Covering a molecule with small reduced density matrices: 6 electrons in 6 orbitals of azete with its C1–H5 bond stretched to 1.85 Å

Azete (C₃H₃N, SMILES C1=CN=C1, with its heavy atoms numbered from the left), with its C1–H5 bond stretched from 1.07 to 1.85 Å. Bond lengths in Å: C1–C2 1.33; C2–N 1.54. We keep 6 electrons in 6 atom-centred combinations of RHF/6-31G* orbitals, and freeze the other 22. They are 1 = sp(C2→N), 2 = sp(N→C2), 3 = sp(C1→H5), 4 = s(H5), 5 = p(C1), 6 = p(C2).

H = Σ h_pq E_pq + ½ Σ (pq|rs)(E_pq E_rs − δ_qr E_ps), where E_pq = a_p†a_q + b_p†b_q, and a and b annihilate up and down electrons. Our bounds are for this finite model, defined by these rounded integrals, with h_pq = h_qp, (pq|rs) = (qp|rs) = (rs|pq) and all others zero. All energies are in millihartree.
h11 = −2247, h22 = −2061, h33 = −2209, h44 = −1569, h55 = −2111, h66 = −2079, h12 = −410, h13 = 111, h14 = −22, h23 = 44, h24 = −8, h34 = −103, h56 = −126
(11|11) = 779, (11|22) = 486, (11|33) = 293, (11|44) = 171, (11|55) = 328, (11|66) = 600, (22|22) = 885, (22|33) = 231, (22|44) = 146, (22|55) = 256, (22|66) = 358, (33|33) = 696, (33|44) = 346, (33|55) = 562, (33|66) = 299, (44|44) = 664, (44|55) = 271, (44|66) = 177, (55|55) = 620, (55|66) = 339, (66|66) = 623
(12|12) = 15, (13|13) = 3, (15|15) = 1, (16|16) = 56, (23|23) = 1, (24|24) = 1, (26|26) = 1, (34|34) = 9, (35|35) = 55, (36|36) = 3, (45|45) = 2, (56|56) = 6
(11|12) = 22, (11|13) = −8, (11|23) = −6, (11|24) = 1, (11|34) = −10, (11|56) = −14, (22|12) = 6, (22|13) = −9, (22|14) = 2, (22|23) = −9, (22|24) = −2, (22|34) = −10, (22|56) = −3, (33|13) = 15, (33|14) = −4, (33|23) = 5, (33|34) = −12, (33|56) = −16, (44|12) = −1, (44|13) = 7, (44|14) = −4, (44|23) = 4, (44|24) = −4, (44|34) = −7, (44|56) = −3, (55|12) = 2, (55|13) = 4, (55|14) = −4, (55|23) = 2, (55|24) = −1, (55|34) = −17, (55|56) = −9, (66|12) = 1, (66|13) = −5, (66|14) = −1, (66|23) = −3, (66|24) = 1, (66|34) = −8, (66|56) = −9
(12|13) = −1, (12|23) = −1, (13|56) = −2, (14|34) = 1, (15|16) = −4, (15|35) = −2, (16|26) = 1, (16|35) = 1, (16|36) = −5, (16|45) = 1, (16|46) = 1, (34|56) = 1, (35|36) = −7, (35|45) = 2, (35|46) = 1, (36|45) = −1

We want to raise a lower bound on the energy E of the lowest singlet by treating small clusters of orbitals exactly. Which clusters should they be, and how much does it matter that they agree where they overlap? The variational 2-RDM (two-electron reduced density matrix) lower bound, or bootstrap, is a semidefinite program. Its unknowns are the one- and two-body moments (expectation values), and it minimizes ⟨H⟩ under conditions that the true state meets. The moments that it finds, the minimizer, need not be those of any state. They can be taken real, and averaged over spin rotations and the changes of orbitals' signs that leave H unchanged. We start with the sum rules ⟨N⟩ = 6, ⟨E_pq N⟩ = 6⟨E_pq⟩ and ⟨S²⟩ = 0, and with ⟨O†O⟩ ≥ 0 for every O that removes two electrons (the P condition), adds two (Q) or moves one (G). At each step we try several further conditions, and keep the cheapest that gains at least half as much as the best.

For orbital 1, say, α1 = a1†a1, β1 = b1†b1, α1′ = 1 − α1, n1 = E11, q1 = n1 − 1, S1 is its spin, and s1 projects on single occupation. A configuration lists the number of electrons in each orbital. The upper bound comes from a trial state, here the lowest singlet eigenvector, at −8532.788. Its main configurations, with their weights rounded down, are 111111 28.9%, 021111 12.1%, 111120 7.5%, 201111 7.1%, 112011 6.2%, 111102 5.1%. Numbers are computed in floating point unless they are called proved. Proved bounds are rounded outwards. Unproved energies and gains can be off by 1 in their last digit, as we round them so that they add up. Working uses the printed numbers, an expectation value given without working uses the unrounded moments, and a 0 may be a small number rounded.

Step 1. P, Q and G give −8540.883, which leaves a gap of 8.095. We show a few of the moments, rounded, in units of 10⁻⁴. We mostly pick ones that differ a lot from the trial state's, or that a test below depends on.
moment | meaning | trial state | minimizer
q3q5 | excess electrons in sp(C1→H5) times excess electrons in p(C1) | −269 | −444
q3q6 | excess electrons in sp(C1→H5) times excess electrons in p(C2) | 264 | 435
S1·S6 | spin correlation of sp(C2→N) and p(C2) | 182 | 318
S2·S5 | spin correlation of sp(N→C2) and p(C1) | 187 | 314
S3·S5 | spin correlation of sp(C1→H5) and p(C1) | 376 | 525
E31 | an electron from sp(C2→N) to sp(C1→H5) | −1663 | −1802
E61² | a pair from sp(C2→N) to p(C2) | −54 | −156
Against the trial state, the minimizer changes the terms of H that move no electrons by −13.43. Among the others, it saves most on moving an electron from sp(C2→N) to sp(C1→H5) (−3.18).

Erdahl's T1 condition is ⟨O†O + OO†⟩ ≥ 0 for any sum O of products of three annihilators. The three-body terms cancel. T2 is like T1, but for products of a creator followed by two annihilators. The negative eigenvalues of the whole T1 matrix, over spin orbitals, add up to −2758 in those units, with most weight on products of the orbitals 346 (8%), 345 (7%), 125 (6%) and 356 (6%). Those of T2 add up to −13329, led by 5†34 (3%), 6†34 (3%), 4†56 (3%) and 3†56 (3%).

To find the numbered tests, we scan thousands of simple inequalities at the minimizer, and pick a few that it breaks, favouring short ones with a large estimated gain.

(1) This tests the spins and occupations of sp(C1→H5), p(C1) and p(C2) with the T1 operators u = b3a5a6 and v = a3a5b6, writing (u,v) for ⟨u†v + vu†⟩.
(u,u) = ⟨β3α5α6 + β3′α5′α6′⟩ = ⟨1 − β3 − α5 − α6 + β3α5 + β3α6 + α5α6⟩ = 10000 − 5362 − 5195 − 4801 + 2492 + 2869 + 4 = 7
(v,v) = ⟨α3α5β6 + α3′α5′β6′⟩ = ⟨1 − α3 − α5 − β6 + α3α5 + α3β6 + α5β6⟩ = 10000 − 5362 − 5195 − 4801 + 2843 + 2869 + 3445 = 3799
(u,v) = ⟨−a3†b6†b3a6⟩ = −358
For O = 11u + v, (O,O) = 121(7) + 3799 + 22(−358) = −3230, which is impossible. The trial state gives 1531.

(2) This tests the spins and occupations of sp(C1→H5), p(C1) and p(C2) with the T2 operators u = a3†a5a6 and v = b3†b5a6.
(u,u) = ⟨α3′α5α6 + α3α5′α6′⟩ = ⟨α3 − α3α5 − α3α6 + α5α6⟩ = 5362 − 2843 − 2511 + 4 = 12
(v,v) = ⟨β3′β5α6 + β3β5′α6′⟩ = ⟨β3 − β3β5 − β3α6 + β5α6⟩ = 5362 − 2843 − 2869 + 3445 = 3095
(u,v) = ⟨a3†b5†b3a5⟩ = −350
For O = 9u + v, (O,O) = 81(12) + 3095 + 18(−350) = −2233, which is impossible. The trial state gives 1508.

We can ask that a few orbitals have a positive reduced density matrix, with only the electron numbers and spins that the other orbitals can complete. Its higher moments are new unknowns, shared with any other condition on those orbitals.
A condition's cost is its number of Lagrange multipliers: one for an equation or inequality, and r(r + 1)/2 for each spin block with r rows, which makes 2034 for P, Q and G. Its least eigenvalue is that of its matrix at the current minimizer, in the moments' units, with a row for each distinct product of operators. Its gain is the rise in the bound when we add it and solve again. A density matrix has a row for each allowed state. Higher moments are chosen to make the least eigenvalue as large as possible, even where kept conditions share them.
We rank the small sets of orbitals by an estimate of their gain, and try the leading ones and a few others.
condition | cost | least eigenvalue | gain
density matrix of {1,2,3} | 105 | −2.2 | 0.975
density matrix of {1,2,5} | 105 | −1.8 | 0.177
density matrix of {3,5,6} | 105 | −6.9 | 1.932
density matrix of {4,5,6} | 105 | −5.8 | 1.094
We keep the density matrix of {3,5,6}, and the gap falls to 6.163.

T2′ extends T2 by letting each of its two squares add its own single annihilators, on any of the same orbitals, to O. Braces limit O to some orbitals. Doublet or quartet limits O to that spin. Occupation probabilities are only the diagonal of a density matrix: each pattern of up and down electrons on the orbitals gets a nonnegative probability. Three-positivity is ⟨O†O⟩ ≥ 0 for every O with terms of degree one and three, with the three-body moments as new unknowns.
How much of that density matrix was needed? Each of these follows from it, and is tried in its place.
condition | cost | least eigenvalue | gain | part of its gain
occupation probabilities of {3,5,6} | 36 | −0.05 | 0.018 | 1%
T1 on {3,5,6} | 37 | −44 | 0.842 | 44%
quartet T2 on {3,5,6} | 45 | −33 | 0.666 | 34%
density matrices of {3,5}, {3,6} and {5,6} | 45 | −1.1 | 0.011 | 1%
T2′ on {3,5,6} | 606 | −84 | 1.431 | 74%
T1 on {3,5,6} plus T2′ on {3,5,6} | 643 | – | 1.431 | 74%
three-positivity on {3,5,6} | 1094 | −81 | 1.902 | 98%

Step 2.
moment | meaning | trial state | minimizer
s2 | sp(N→C2) singly occupied | 5987 | 6084
S1·S5 | spin correlation of sp(C2→N) and p(C1) | −191 | −328
S1·S6 | spin correlation of sp(C2→N) and p(C2) | 182 | 327
E31 | an electron from sp(C2→N) to sp(C1→H5) | −1663 | −1814
E21n2 | an electron from sp(C2→N) to sp(N→C2), times electrons in sp(N→C2) | 5243 | 5180

(3) This tests the amplitude for moving an electron from sp(C2→N) to sp(N→C2) with the T1 operators u = a1a2b2, v = a1b1a2 and w = a1b2a3.
(u,u) = ⟨α1α2β2 + α1′α2′β2′⟩ = ⟨1 − α1 − α2 − β2 + α1α2 + α1β2 + α2β2⟩ = 75
(v,v) = ⟨α1β1α2 + α1′β1′α2′⟩ = ⟨1 − α1 − β1 − α2 + α1β1 + α1α2 + β1α2⟩ = 161
(w,w) = ⟨α1β2α3 + α1′β2′α3′⟩ = ⟨1 − α1 − β2 − α3 + α1β2 + α1α3 + β2α3⟩ = 2800
(u,v) = ⟨b2†b1 − b2†b1α1 − b2†b1α2⟩ = 104
(u,w) = ⟨a3†a2 − a3†a2α1 − a3†a2β2⟩ = −403
(v,w) = ⟨a3†b2†b1a2⟩ = −326
For O = 10u − 4v + w, (O,O) = 100(75) + 16(161) + 2800 − 80(104) + 20(−403) − 8(−326) = −896, which is impossible. The trial state gives 289.

An independent density matrix keeps its higher moments to itself, which matters only if it has two or more orbitals in common with another.
condition | cost | least eigenvalue | gain if independent | gain
density matrix of {1,2,3} | 105 | −2.5 | – | 1.037
density matrix of {1,2,4} | 105 | −2.6 | – | 0.602
density matrix of {1,3,4} | 105 | −3.2 | – | 0.669
density matrix of {2,4,5} | 105 | 54 | – | 0.000
density matrix of {4,5,6} | 105 | −0.26 | 0.006 | 0.009
We keep the density matrix of {1,2,3}, and the gap falls to 5.126.

Step 3.
moment | meaning | trial state | minimizer
S1·S5 | spin correlation of sp(C2→N) and p(C1) | −191 | −322
S1·S6 | spin correlation of sp(C2→N) and p(C2) | 182 | 324
S2·S5 | spin correlation of sp(N→C2) and p(C1) | 187 | 309
E31 | an electron from sp(C2→N) to sp(C1→H5) | −1663 | −1750
E61² | a pair from sp(C2→N) to p(C2) | −54 | −188

The negative eigenvalues of T1 add up to −2047, led by 345 (9%), 126 (9%), 125 (6%) and 346 (6%). Those of T2 add up to −8511, led by 5†12 (3%), 6†34 (2%), 4†12 (2%) and 6†12 (2%).

condition | cost | least eigenvalue | gain if independent | gain
density matrix of {1,2,4} | 105 | −2.7 | 0.355 | 0.373
density matrix of {1,3,4} | 105 | −3.2 | 0.517 | 0.564
density matrix of {2,3,4} | 105 | −2.7 | 0.306 | 0.370
density matrix of {4,5,6} | 105 | 0.04 | 0.000 | 0.000
We keep the density matrix of {1,3,4}, and the gap falls to 4.562.

Step 4.
moment | meaning | trial state | minimizer
S1·S5 | spin correlation of sp(C2→N) and p(C1) | −191 | −317
S1·S6 | spin correlation of sp(C2→N) and p(C2) | 182 | 324
S2·S5 | spin correlation of sp(N→C2) and p(C1) | 187 | 289
E31 | an electron from sp(C2→N) to sp(C1→H5) | −1663 | −1720
E61² | a pair from sp(C2→N) to p(C2) | −54 | −181
Against the trial state, the minimizer changes the terms of H that move no electrons by −7.53. Among the others, it saves most on moving an electron from sp(C2→N) to sp(C1→H5) (−1.24), then a pair from sp(C2→N) to p(C2) (−0.71), then an electron from sp(N→C2) to sp(C1→H5) (−0.51).

condition | cost | least eigenvalue | gain if independent | gain
density matrix of {1,2,4} | 105 | −2.1 | 0.224 | 0.301
density matrix of {1,4,6} | 105 | 62 | 0.000 | 0.000
density matrix of {1,5,6} | 105 | −1.8 | 0.164 | 0.165
density matrix of {2,3,4} | 105 | −2.1 | 0.173 | 0.274
We keep the density matrix of {1,2,4}, and the gap falls to 4.261.

Step 5.
moment | meaning | trial state | minimizer
S1·S5 | spin correlation of sp(C2→N) and p(C1) | −191 | −303
S1·S6 | spin correlation of sp(C2→N) and p(C2) | 182 | 315
S2·S6 | spin correlation of sp(N→C2) and p(C2) | −200 | −303
E31 | an electron from sp(C2→N) to sp(C1→H5) | −1663 | −1717
E61² | a pair from sp(C2→N) to p(C2) | −54 | −182

The negative eigenvalues of T1 add up to −1665, led by 126 (9%), 125 (7%), 345 (6%) and 346 (6%). Those of T2 add up to −6710, led by 5†12 (3%), 6†12 (3%), 6†56 (2%) and 6†34 (2%).

condition | cost | least eigenvalue | gain if independent | gain
density matrix of {1,2,6} | 105 | −1.5 | 0.089 | 0.700
density matrix of {1,3,6} | 105 | 53 | 0.000 | 0.000
density matrix of {1,5,6} | 105 | −1.8 | 0.217 | 0.222
density matrix of {2,3,4} | 105 | −1.5 | 0.083 | 0.141
We keep the density matrix of {1,2,6}, and the gap falls to 3.561.

These five additions cost 525. Leaving out each addition in turn would lose 2.266, 0.807, 0.495, 0.325 and 0.700. For comparison, P, Q and G would leave 3.169 with the density matrices of all triples at a cost of 2100, or 1.291 with all of T1 at a cost of 2695, or 0.243 with all of T2′ at a cost of 30201.

For the conditions that we kept, the Lagrange multipliers write H as a constant plus terms with nonnegative expectation values (a sum-of-squares certificate, too long to print). Rounding them and the trial state, checking in exact arithmetic and rounding the result outwards proves −8536.350 ≤ E ≤ −8532.788.
Evaluating the certificate in the trial state shows where the remaining gap is, rounded so as to add up: 0.188 in P, 0.174 in Q, 1.882 in G, 0.261 in the density matrix of {3,5,6}, 0.375 in the density matrix of {1,2,3}, 0.192 in the density matrix of {1,3,4}, 0.116 in the density matrix of {1,2,4} and 0.373 in the density matrix of {1,2,6}.